Lower bounds from smaller clusters, for t t K⁻ K⁻

Four point charges move in continuous three-dimensional space, with H = Σ pᵢ²/2mᵢ + Σᵢ<ⱼ qᵢqⱼ/rᵢⱼ and ħ = 1. Particles 1 to 4 are t, t, K⁻, K⁻, with charges +1, +1, −1, −1 and masses 26.58, 26.58, 4.672, 4.672 in muon masses, so that energies are in muonic hartree. Only Coulomb forces act, and nothing decays. E is the bottom of the spectrum, at zero total momentum, with identical particles symmetric in space. Labels such as 13 name groups of particles. Bound E by splitting H.

Bounds are rounded outwards (lower ones down, upper ones up). Gaps, and percentages of them, come from the printed numbers.

If H is split into pieces, E is at least the sum of their ground energies. An attraction −g/r with kinetic energy νk²/2, where the momentum k is conjugate to the separation, has the ground energy −g²/(2ν). An isolated pair has ν = 1/mᵢ + 1/mⱼ:
attracting pairs | g | ν | energy alone
13, 14, 23, 24 | 1 | 1/26.58 + 1/4.672 | −1.987

Drop the repulsions (12, 34) and divide each particle's kinetic energy equally among its attractions. Rounded down, the pairs get ν₁₃ = ν₁₄ = ν₂₃ = ν₂₄ = 0.1258, so E ≥ −½[4 × 1/0.1258] ≥ −15.899. Tuning the shares was found to gain under 1%.

At zero total momentum p₁ can be eliminated, and any combination Σcₙpₙ with cⱼ − cᵢ = 1 (and c₁ = 0) is conjugate to the separation of i and j. A semidefinite program picks
k₁₃ = 0.335p₂ + p₃ + 0.201p₄, ν₁₃ = 0.1676
k₁₄ = 0.335p₂ + 0.201p₃ + p₄, ν₁₄ = 0.1676
k₂₃ = −0.335p₂ + 0.665p₃ − 0.134p₄, ν₂₃ = 0.1676
k₂₄ = −0.335p₂ − 0.134p₃ + 0.665p₄, ν₂₄ = 0.1676
To three decimals, Σνk² is 0.075p₂² + 0.251p₃² + 0.251p₄² + 0.075p₂·p₃ + 0.075p₂·p₄ + 0.075p₃·p₄, and twice the kinetic energy is 0.075p₂² + 0.252p₃² + 0.252p₄² + 0.075p₂·p₃ + 0.075p₂·p₄ + 0.075p₃·p₄. Unrounded, the latter minus the former is positive semidefinite. So E ≥ −½[4 × 1/0.1676] ≥ −11.934.

A triple can also keep part of a repulsion. Each takes a positive part of the kinetic form, which fixes its three ν (rounded here, with their shares of the isolated values; the rest of each is spent in triples that lack that pair). Its energy is at least inf (hφ)/φ for its Hamiltonian h and any φ > 0 (Barta). Here log φ is a polynomial of 255 terms in compactified distances, and Bernstein expansions verify the infimum. With optimized shares:
134 (and likewise 234): potential −0.45/r₁₃ − 0.45/r₁₄ + 0.5/r₃₄, with ν₁₃ = 0.08651 (34%), ν₁₄ = 0.08651 (34%), ν₃₄ = 0.03721 (8.7%). Its pair 13 alone would have −1.170, and the triple is above −1.1859.
123 (and likewise 124): potential −0.55/r₁₃ − 0.55/r₂₃ + 0.5/r₁₂, with ν₁₃ = 0.1446 (57%), ν₂₃ = 0.1446 (57%), ν₁₂ = 0.0034 (4.5%). Its pair 13 alone would have −1.046, and the triple is above −1.3086.
So E ≥ −2 × 1.1859 − 2 × 1.3086 ≥ −4.989.

Alternatively, keep all six forces. At each distance R of its nuclei, a hydrogen molecule's electrons lie above the clamped curve W(R), which includes 1/R and is bounded below separately. Let −ε(s) be the resulting lower bound on the nuclear motion sk²/2 + W, so that ε(0) = 1.1746. Let 3 and 4 play the molecule's electrons, with an inverse mass of at least a = 0.214, and keep only the relative motion of 1 and 2, whose inverse masses, rounded down, add up to ν = 0.07524. Scaling gives s = ν/a ≥ 0.35, and E ≥ −ε/a = −1.0352/0.214 ≥ −4.838. Better, give a share θ of the whole potential to this molecule, with a = 0.2132, and the rest to a second, of opposite charges, in which 1 and 2 play the electrons, with inverse mass b = 0.0312. What is left lets the nuclei vibrate with s = (0.07524 − 2b)/a ≥ 0.06 and (0.428 − 2a)/b ≥ 0.051. So E ≥ −1.1066θ²/a − 1.1114(1 − θ)²/b, whose maximum, near θ = 0.873, is at least −4.531.

From above, 200 correlated Gaussians give E ≤ −4.215, in ball arithmetic. Relative to that energy:
pieces | E ≥ | gap | seconds
pairs, equal shares | −15.899 | 277% | –
pairs, mixed momenta | −11.934 | 183% | 0.02
triples | −4.989 | 18% | 56
one hydrogen molecule | −4.838 | 15% | –
two hydrogen molecules | −4.531 | 7.5% | –
Thus −4.531 ≤ E ≤ −4.215, from the row for two hydrogen molecules. Triples close 90% of the gap that pairs leave.

The rest is uncertified. The triples' own trial energies add up to −4.952, so up to about 4.8% of their gap comes from bounding them, and the rest from the splitting. With the repulsions dropped, the best triples would give about −11.4. In the Gaussian state the repulsion is 2.10 (12) and 1.92 (34), or 52% of the pairs' gap of 7.719. Each triple's mean in that state exceeds its bound. The last column is the loss, relative to |E|, of the best splitting without that triple and its copies.
triple | mean | excess, over all copies | loss without it
134 (×2) | −0.9176 | 0.5366 | 46%
123 (×2) | −1.1903 | 0.2366 | 80%

The relaxations' optimal ⟨1/r⟩, beside the Gaussian state's:
pairs | coupling | pairs' optimum | triples' optimum | Gaussians
12 | +1 | dropped | 2.0 | 2.10
13, 14, 23, 24 | −1 | 5.97 | 3.3 | 3.11
34 | +1 | dropped | 1.2 | 1.92